Casimir bounds for Fe₁₆ as a closed ladder of 8 rungs with crossed diagonals

All 16 sites are Fe³⁺ (s = 5/2). H = Σ J Sᵢ·Sⱼ over 40 bonds (model values, cm⁻¹):
J = 40 on 1–10, 1–16, 2–9, 2–11, 3–10, 3–12, 4–11, 4–13, 5–12, 5–14, 6–13, 6–15, 7–14, 7–16, 8–9, 8–15
J = 20 on 1–2, 1–8, 2–3, 3–4, 4–5, 5–6, 6–7, 7–8, 9–10, 9–16, 10–11, 11–12, 12–13, 13–14, 14–15, 15–16
J = 10 on 1–9, 2–10, 3–11, 4–12, 5–13, 6–14, 7–15, 8–16
Bound E₀, the lowest of its 2.8×10¹² energies, by splitting H into solvable pieces.

Bounds, including those in the coupled state's steps, are rounded outwards (lower ones down, upper ones up). Gaps, the slack and its shares come from the printed numbers.

If H is a sum of pieces, E₀ is at least the sum of their lowest eigenvalues. S(A) sums the spins on the sites A, so S(A)² = Σ s(s+1) + 2Σ Sᵢ·Sⱼ. Two such spins of sizes a and b, coupled to c (written a ⊗ b → c), have S(A)·S(B) = [c(c+1) − a(a+1) − b(b+1)]/2. Images are under the 32 symmetries generated by (2 8)(3 7)(4 6)(10 16)(11 15)(12 14), (1 2 3 4 5 6 7 8)(9 10 11 12 13 14 15 16) and (1 9)(2 10)(3 11)(4 12)(5 13)(6 14)(7 15)(8 16).

Minimizing each bond, E₀ ≥ −16×20×(5/2)×(5/2 + 1) − 8×10×(5/2)×(5/2 + 1) − 16×40×(5/2)×(5/2 + 1) = −9100. That would need S₁·S(2,8,9,10,16) = −5×8.75 = −43.75, below its minimum −33.75.

A star is a site with some of its neighbours. A linear program shares the couplings among stars:
  2.5 S₁·S(2,9,10,16) ≥ −2.5×(5/2)×(10 + 1) = −68.75 [32 images]
  7.5 S₁·S(2,10,16) ≥ −7.5×(5/2)×(15/2 + 1) = −159.375 [32 images]
Pairs in several pieces get their full J: 2×7.5 + 2×2.5 = 20 on 1–2; 4×2.5 = 10 on 1–9; 4×7.5 + 4×2.5 = 40 on 1–10 (and pairs equivalent by symmetry). So E₀ ≥ −32×68.75 − 32×159.375 = −7300. No weights do better: ⟨Sᵢ·Sⱼ⟩ = −6.25 on 1–2, 1–9; −7.5 on 1–10 (and images) obeys all such inequalities at this energy. But it makes S(1,2,9,10)² = 35 + 2×(−4×6.25 − 2×7.5) = −45, below its minimum 0.

Adding triangles and tetrahedra:
  7.5 S₁·S(2,10,16) ≥ −7.5×(5/2)×(15/2 + 1) = −159.375 [32 images]
  2.5 S(1,2,9,10)² ≥ 0 [8 images]
  2.5 S₁·S(10,16) ≥ −2.5×(5/2)×(5 + 1) = −37.5 [16 images]
Pairs in several pieces get their full J: 2×7.5 + 5 = 20 on 1–2; 2×5 = 10 on 1–9; 4×7.5 + 5 + 2×2.5 = 40 on 1–10 (and pairs equivalent by symmetry). Subtract the squares' s(s+1) terms, 80×8.75 = 700. So E₀ ≥ −32×159.375 − 16×37.5 − 700 = −6400. Bicliques such as S(1,9)·S(2,8,10,16) gain nothing.

S(A)², S(B)² and S(A)·S(B) commute, so mixed pieces are solvable too, bonded or not:
  10 S(1,9)·S(2,8,10,16) + 5 S(1,9)² is least at 5 ⊗ 10 → 5: 10×(−55) + 5×30 = −400 [8 images]
  10 S₁·S(10,16) ≥ −10×(5/2)×(5 + 1) = −150 [16 images]
Pairs in several pieces get their full J: 2×10 = 20 on 1–2; 4×10 = 40 on 1–10 (and pairs equivalent by symmetry). Subtract the squares' s(s+1) terms, 80×8.75 = 700. So E₀ ≥ −8×400 − 16×150 − 700 = −6300.

Any state's mean energy bounds E₀ from above. A collinear state with 2, 4, 6, 8, 10, 12, 14, 16 down frustrates 1–9, 2–10, 3–11, 4–12, 5–13, 6–14, 7–15, 8–16 and gives −16×250 − 16×125 + 8×62.5 = −5500. In a coupled state Sᵢ acts as gᵢS(A) (projection theorem), with g = 1 at first. Joining A to B adds the energy K times the product S(A)·S(B), where K = Σ J gᵢgⱼ over the bonds between them:
  Align S(1,9) to 5: g = 1/2, inner bonds 10×6.25 = 62.5.
  Align S(2,8,10,16) to 10: g = 1/4, inner bonds 2×10×6.25 = 125.
  Align S(3,5,11,13) to 10: g = 1/4, inner bonds 2×10×6.25 = 125.
  Align S(4,12) to 5: g = 1/2, inner bonds 10×6.25 = 62.5.
  Align S(6,14) to 5: g = 1/2, inner bonds 10×6.25 = 62.5.
  Align S(7,15) to 5: g = 1/2, inner bonds 10×6.25 = 62.5.
  S(1,9) with S(2,8,10,16), 5 ⊗ 10 → 5: product (30 − 30 − 110)/2 = −55, K = 4×20×(1/4)×(1/2) + 4×40×(1/4)×(1/2) = 30, energy −1650; g scales by (30 − 55)/30 = −5/6 and 11/6.
  S(1,2,8,9,10,16) with S(6,14), 5 ⊗ 5 → 10: product (110 − 30 − 30)/2 = 25, K = 0, energy 0; g scales by 1/2 and 1/2.
  S(1,2,6,8,9,10,14,16) with S(7,15), 10 ⊗ 5 → 5: product (30 − 110 − 30)/2 = −55, K = 2×20×(1/4)×(1/2) + 2×40×(1/4)×(1/2) + 2×20×(11/48)×(1/2) + 2×40×(11/48)×(1/2) = 28.75, energy −1581.25; g scales by (110 − 55)/30 = 11/6 and −5/6.
  S(1,2,6…10,14,15,16) with S(4,12), 5 ⊗ 5 → 10: product (110 − 30 − 30)/2 = 25, K = 0, energy 0; g scales by 1/2 and 1/2.
  S(1,2,4,6…10,12,14,15,16) with S(3,5,11,13), 10 ⊗ 10 → 0: product (0 − 110 − 110)/2 = −110, K = 2×20×(121/576)×(1/4) + 2×40×(121/576)×(1/4) + 4×20×(1/4)×(1/4) + 4×40×(1/4)×(1/4) + 2×20×(11/48)×(1/4) + 2×40×(11/48)×(1/4) = 2705/96, energy < −3099.47.
So E₀ ≤ 4×62.5 + 2×125 − 1650 − 1581.25 − 3099.47 < −5830.7, with S = 0.

method | certified E₀ | relative gap to −6026.3
40 bonds | ≥ −9100.0 | 51%
+ 416 stars | ≥ −7300.0 | 21%
+ 40 triangles and tetrahedra | ≥ −6400.0 | 6.2%
+ 96 bicliques | ≥ −6400.0 | 6.2%
24 pieces as above | ≥ −6300.0 | 4.5%
SDP, ⟨O†O⟩ ≥ 0 for O linear in the spins (9 moments, <0.1 s) | ≥ −7700.1 | 28%
SDP, O quadratic (296 moments, 0.7 s) | ≥ −6034.2 | 0.13%
collinear | ≤ −5500.0 | 8.7%
coupled | ≤ −5830.7 | 3.2%
matrix-product state (80 multiplets kept, S = 0, 5 s) | ≤ −6026.3 | 0

Uncertified ⟨Sᵢ·Sⱼ⟩, averaged over images, in the matrix-product state (coupled state in brackets): −6.40 (−6.59) on 1–2, 6.13 (6.25) on 1–9, −6.98 (−6.59) on 1–10. The last split's slack, −6026.3 + 6300 = 273.7, divides among its pieces by how far their means in that state (from unrounded correlations) exceed their minima:
piece | mean | minimum | share with images
10 S₁·S(10,16) | −139.6 | −150 | 61%
10 S(1,9)·S(2,8,10,16) + 5 S(1,9)² | −386.5 | −400 | 39%